Stability against breakup of a biexciton with hole mass 2 and electron masses 1.5 and 1 in a plane

Four point charges move in a continuous plane, with H = Σ pᵢ²/2mᵢ + Σᵢ<ⱼ qᵢqⱼ/rᵢⱼ and ħ = 1. Particles 1 to 4 have charges +1, +1, −1, −1 and masses 2, 2, 1.5, 1. E is the bottom of the spectrum, at zero total momentum, with identical particles symmetric in space. Labels such as 13 name groups of particles. Is there a bound state, and by how much?

All bounds are rounded outwards (lower ones down, upper ones up), with T and the required −V rounded up. Percentages come from the printed numbers and, except the first trial function's, are rounded down.

By the HVZ theorem the continuum starts at the lowest breakup into two fragments. A trial energy proves binding only against lower bounds on those. A fragment with no attraction counts as 0, and a pair with attraction −g/r and ν = 1/mᵢ + 1/mⱼ has −2g²/ν. Triples are bounded below by a verified local energy (Barta) or by their pairs. Upper bounds come from Gaussians or from their own breakups. Rounded outwards:
13, 23: g = 1, ν = 7/6, energy [−1.7143, −1.7142]
14, 24: g = 1, ν = 1.5, energy [−1.3334, −1.3333]
123: [−1.9469, −1.9325], at least 12% below its pair 13
124: [−1.5287, −1.5181], at least 13% below its pair 14
134, 234: [−1.7717, −1.7596], at least 2.6% below its pair 13

The breakups, up to symmetry, are:
fragments | their charges | energy
13 + 24 | 0, 0 | [−3.0477, −3.0475]
123 + 4 | +1, −1 | [−1.9469, −1.9325]
134 + 2 | −1, +1 | [−1.7717, −1.7596]
124 + 3 | +1, −1 | [−1.5287, −1.5181]
12 + 34 | +2, −2 | 0
The lowest is 13 + 24.

A first trial function is exp(−Σ aᵢⱼrᵢⱼ²), with a₁₃ = a₂₃ = 0.51, a₁₄ = a₂₄ = 0.29 and the rest zero. Its kinetic energy is Σaν ≈ (2 × 0.51 × 7/6 + 2 × 0.29 × 1.5) ≈ 2.06. Each ⟨1/r⟩ is √(2π/Ω), where Ω is the pair's resistance in a network of conductances aᵢⱼ: Ω₁₂ = 2.500, Ω₁₃ = Ω₂₃ = 1.605, Ω₁₄ = Ω₂₄ = 2.349, Ω₃₄ = 2.705. The potential energy is 1.585 − 2 × 1.979 − 2 × 1.635 + 1.524 ≈ −4.12. The total, about −2.06, is 32% short of −3.0477.

Sums of such Gaussians, symmetrized and with every aᵢⱼ locally optimized as a random search adds terms, under a growing cap on their widths, give in ball arithmetic the upper bounds U. Margins are relative, and rounded down.
Gaussians | U | margin below −3.0477 | seconds
1 | −2.46 | −19.3% | 0.02
3 | −3.02 | −0.909% | 0.06
8 | −3.26 | 6.96% | 0.2
20 | −3.3334 | 9.37% | 0.7
60 | −3.3508 | 9.94% | 1.9
200 | −3.3521 | 9.98% | 8.9

U first passes −3.0477 with eight Gaussians. The system is bound, by at least 0.304. A separate splitting of H into triples gives E ≥ −3.931, so the binding energy is at most 0.884.

In the last trial state (⟨1/r⟩ is rounded so as to raise the energy, and ⟨r⟩ is uncertified):
pairs | qᵢqⱼ | ⟨1/r⟩ | ⟨r⟩ | ⟨r⟩ of the pair alone
12 | +1 | 1.3361 | 1.13 | –
13, 23 | −1 | 2.5681 | 0.839 | 0.583
14, 24 | −1 | 2.1014 | 0.965 | 0.750
34 | +1 | 1.2991 | 1.21 | –
Its potential energy is thus V ≤ −6.7038, and its kinetic energy is found to be T ≤ 1.3400/m₁ + 1.3400/m₂ + 1.5812/m₃ + 0.95807/m₄. For other masses the same state, best dilated, gives E ≤ −V²/(4T). That proves binding if it's below each breakup whose fragments don't have opposite charges, since a 1/r tail binds any that do. For example:
change | T | E ≤ | those breakups ≥ | verdict
m₁ × 0.8 | 3.5198 | −3.192 | −2.946 (14 + 23) | bound
m₁ × 1.25 | 3.2183 | −3.491 | −3.209 (13 + 24) | bound
m₃ × 0.8 | 3.6158 | −3.107 | −2.834 (13 + 24) | bound
m₃ × 1.25 | 3.1414 | −3.576 | −3.269 (13 + 24) | bound
m₄ × 0.8 | 3.5918 | −3.128 | −2.858 (13 + 24) | bound
m₄ × 1.25 | 3.1606 | −3.554 | −3.253 (13 + 24) | bound
m₁ and m₂ × 0.8 | 3.6873 | −3.047 | −2.780 (13 + 24) | bound
m₁ and m₂ × 1.25 | 3.0843 | −3.642 | −3.304 (13 + 24) | bound
At the original masses it's enough that −V ≥ 6.3928 > √(4 × 3.3523 × 3.0477). The repulsions add up to at most 2.636 and can only raise thresholds, so they could all be 11% stronger.